Confining the equilibrium size of ¹A₁ in two electrons on four charges 2/3 (triangle with a tail)

Two electrons move in the continuum around fixed point charges: X(1), X(2) and X(3) form an equilateral triangle of side R, and X(4) is a distance R beyond X(3), on the line from the triangle's centre. In atomic units Ĥ = h₁ + h₂ + 1/r₁₂ + C/R, with h = −∇²/2 − (2/3)/r_X(1) − (2/3)/r_X(2) − (2/3)/r_X(3) − (2/3)/r_X(4). Here C/R is the centres' exact repulsion, so C is 4·(4/9)/1 + 2·(4/9)/1.932 ≈ 2.238. The point group is C2v, with X(1) at (0, 0.50, −0.68)R, X(2) at (0, −0.50, −0.68)R, X(3) at (0, 0, 0.18)R and X(4) at (0, 0, 1.18)R. E(R) is the lowest level in ¹A₁ (totally symmetric). Where is its minimum, with the shape held fixed?

Bounds are rounded outwards (lower ones down, upper ones up), C is rounded down in the bound for small R, and each chord's constant term comes from its rounded slope. Gaps and percentages come from the printed numbers, and the gaps are rounded up.

At each size, h is replaced by certified lower bounds on its levels, and 1/r₁₂ by the smaller (Q r₁₂ Q)⁻¹ on a set Q of orbital pairs. That is Bazley's lower bound on E, and it also gives a ρ below the next level. A normalized ψ of K correlated Gaussians gives the upper bound λ, with residual r = (Ĥ − λ)ψ. For a shift c that makes Ĥ + c positive, (Ĥ − E)(Ĥ − ρ)/(Ĥ + c) ≥ 0. This weighted form of Temple's inequality puts E within the gap μ(ρ + c)/(ρ − λ) of λ, for a certified μ ≥ ⟨r|(Ĥ + c)⁻¹|r⟩, rounded up far enough to cover the rounding of λ. An uncertified scan with a small basis locates the well and guides the choice of sizes. At R = 1.76, where ρ = −0.453 and c = 2.319:

K | λ | weighted gap
8 | −0.789 | 0.0205·1.866/0.336 ≤ 0.114
16 | −0.7966 | 0.00491·1.866/0.3436 ≤ 0.0267
32 | −0.79829 | 0.00105·1.866/0.34529 ≤ 0.00568
64 | −0.798633 | 0.000129·1.866/0.345633 ≤ 0.000697
128 | −0.7986743 | 1.49×10⁻⁵·1.866/0.3456743 ≤ 0.0000805
256 | −0.79867891 | 1.73×10⁻⁶·1.866/0.34567891 ≤ 0.00000934

The well's lowest upper bound is U = −0.79867891, at R = 1.76. Other sizes, each with its own c, can do with fewer Gaussians where they lie well above that:

R | Bazley | ρ | K | λ | weighted gap | best lower bound L | seconds
1.1 | −0.7030 | −0.092 | 32 | −0.68023 | 0.000784·2.974/0.58823 ≤ 0.00397 | −0.68420 | 8.2
1.58 | −0.8093 | −0.398 | 128 | −0.7937052 | 1.31×10⁻⁵·2.286/0.3957052 ≤ 0.0000757 | −0.7937809 | 22
1.72 | −0.8120 | −0.442 | 256 | −0.79844977 | 1.74×10⁻⁶·1.907/0.35644977 ≤ 0.00000931 | −0.79845908 | 71
1.75 | −0.8127 | −0.451 | 256 | −0.7986611 | 1.95×10⁻⁶·1.881/0.3476611 ≤ 0.0000106 | −0.7986717 | 65
1.76 | −0.8122 | −0.453 | 256 | −0.79867891 | 1.73×10⁻⁶·1.866/0.34567891 ≤ 0.00000934 | −0.79868825 | 71
1.774 | −0.8122 | −0.457 | 256 | −0.79866156 | 1.69×10⁻⁶·1.852/0.34166156 ≤ 0.00000917 | −0.79867073 | 64
1.81 | −0.8114 | −0.465 | 256 | −0.7984036 | 1.87×10⁻⁶·1.829/0.3334036 ≤ 0.0000103 | −0.7984139 | 84
1.98 | −0.8053 | −0.498 | 128 | −0.7937941 | 1.52×10⁻⁵·1.702/0.2957941 ≤ 0.0000875 | −0.7938816 | 28
2.8 | −0.7472 | −0.564 | 64 | −0.73817 | 0.000160·1.347/0.17417 ≤ 0.00124 | −0.73941 | 11
6 | −0.5625 | −0.523 | 8 | −0.548 | 0.0137·1.215/0.025 ≤ 0.666 | −0.5625 | 5.8
13 | −0.4801 | −0.469 | 8 | −0.4775 | 0.00297·1.449/0.0085 ≤ 0.5063 | −0.4801 | 5.9

Scaling lengths by R turns R²Ĥ into a kinetic energy plus R times a fixed potential, so R²E is concave and lies above its chords. Between sizes a and b, R²(E − U) is therefore at least its own chord less |U|(R − a)(b − R). Give each size with L > U the reach w = R√((L − U)/|U|), rounded down. By Cauchy–Schwarz, E stays above U between two sizes whose reaches add up to more than the step between them:

R | L − U | w | w + next w, against the step
1.1 | 0.11447891 | 0.416 | 0.539 > 0.48
1.58 | 0.00489801 | 0.123 | 0.1515 > 0.14
1.72 | 0.00021983 | 0.0285 | 0.03375 > 0.03
1.75 | 0.00000721 | 0.00525 | —
1.76 | −0.00000934 | no reach | —
1.774 | 0.00000818 | 0.00567 | 0.03857 > 0.036
1.81 | 0.00026501 | 0.0329 | 0.1859 > 0.17
1.98 | 0.00479731 | 0.153 | 0.915 > 0.82
2.8 | 0.05926891 | 0.762 | 4.022 > 3.2
6 | 0.23617891 | 3.26 | 11.47 > 7
13 | 0.31857891 | 8.21 | —

For small R, uniting the centres and dropping the electrons' repulsion (1s², charge 8/3) gives E ≥ −64/9 + 2.2379/R, which is at least 4.07 up to R = 0.2. Its reach there is 0.493, and 0.909 > 0.9 joins it to R = 1.1. For large R, the lowest level of h is above −0.3764 at R = 13 and never falls on stretching (Lieb and Simon), so from there on E ≥ −0.7528 > U. Over all R, then, E is lowest between R = 1.75 and 1.774 (±0.68%). The chords there, rounded down to R²E ≥ 2.46888026 − 2.80846420R and 2.48676493 − 2.81862594R, keep E above −0.7986892 and −0.7986936, so that minimum is in [−0.7986936, −0.79867891]. The minimum is between 0.35423446 and 0.3542492 below separated centres with one 1s electron on a charge 2/3 and one 1s electron on another charge 2/3 (−2/9 − 2/9 = −4/9), a depth known to ±0.0021%. Other ways of breaking up, or of changing shape, may lie lower. Bazley's bounds alone first exceed U at R = 1.1 and 2.8, going outwards.